Proving the ground-state spin of a seven-site cluster with 11 bonds as a hopping varies

The seven sites have one orbital each, and the 11 bonds are 1–2–…–7, 1–7, 2–6, 3–5, 3–7 and 4–6. The Hamiltonian is H = −t Σ hᵢⱼ + U Σ nᵢ↑nᵢ↓, where hᵢⱼ = Σσ (c†ᵢσ cⱼσ + h.c.) hops along a bond. Here t = 1 and U = 4, so energies are in units of t.

Let H(λ) be this Hamiltonian with the hopping on 1–2 and 1–7 multiplied by λ. E(S) is the finite model's lowest energy with eight electrons and total spin S. Which spin is lowest at each point of 1.2 ≤ λ ≤ 2.4?

Lower bounds are rounded down, intervals where the spin is proved are rounded inwards, and those that contain a crossing outwards. Percentages come from the printed intervals.

Values on a grid prove nothing in between, but each E is a minimum of functions linear in λ, and so is concave. It therefore lies above the chord through any two lower bounds, between their points, and below the straight line ⟨H(λ)⟩ of any one trial state, whose slope is that state's hopping energy on the scaled bonds per unit λ. The lower bounds below come from verified Cholesky factorizations (the numbers of multiplets are 490 for S = 0 and 588 for S = 1; 0.9 s in all), and the lines from the lowest state at each point, rounded upwards.

λ | E(0) ≥ | line above E(0) | E(1) ≥ | line above E(1) | other spins ≥
1.2 | −1.5346 | 1.0481 − 2.1521λ | −1.5989 | 0.8273 − 2.0217λ | −1.4559
1.6 | −2.4409 | 1.334 − 2.3592λ | −2.4635 | 1.1807 − 2.2775λ | −2.2422
1.9 | −3.1640 | 1.5011 − 2.4552λ | −3.1658 | 1.3891 − 2.3972λ | −2.8960
2 | −3.4108 | 1.55 − 2.4803λ | −3.4071 | 1.4497 − 2.4283λ | −3.1232
2.4 | −4.4195 | 1.7197 − 2.5579λ | −4.3988 | 1.6575 − 2.5234λ | −4.0673

The lines above E(0) from λ = 2 and 2.4 meet at λ ≈ 2.18686, at a height of −3.8741. The nearest rival chord, under E(1), is at −3.8704 there and clears both ends too, so S = 0 on that whole interval. Between λ = 1.9 and 2, the chord under E(0) minus the line 1.3891 − 2.3972λ above E(1) goes from 0.00158 to −0.0055, which gives S = 1 from 1.9 up to 1.92. Between λ = 2 and 1.9, the chord under E(1) minus the line 1.55 − 2.4803λ above E(0) goes from 0.0035 to −0.00323, which gives S = 0 from 2 down to 1.948. The points were chosen one at a time, each near the middle of a long stretch that was still open. Using every interval's chords and the lines from its two ends, they decide this much:

point added | proved | share of the range left open
1.2 and 2.4 | S = 1 on (1.2, 1.36); S = 0 on (2.31, 2.4) | 79%
2 | S = 1 on (1.2, 1.39); S = 0 on (1.99, 2.4) | 50%
1.6 | S = 1 on (1.2, 1.75); S = 0 on (1.98, 2.4) | 19%
1.9 | S = 1 on (1.2, 1.92); S = 0 on (1.95, 2.4) | 2.5%

The triplet and the singlet cross somewhere in 1.92 ≤ λ ≤ 1.95. At λ = 1.9 their lines' slopes are −2.3972 and −2.4552, so raising λ favours the singlet.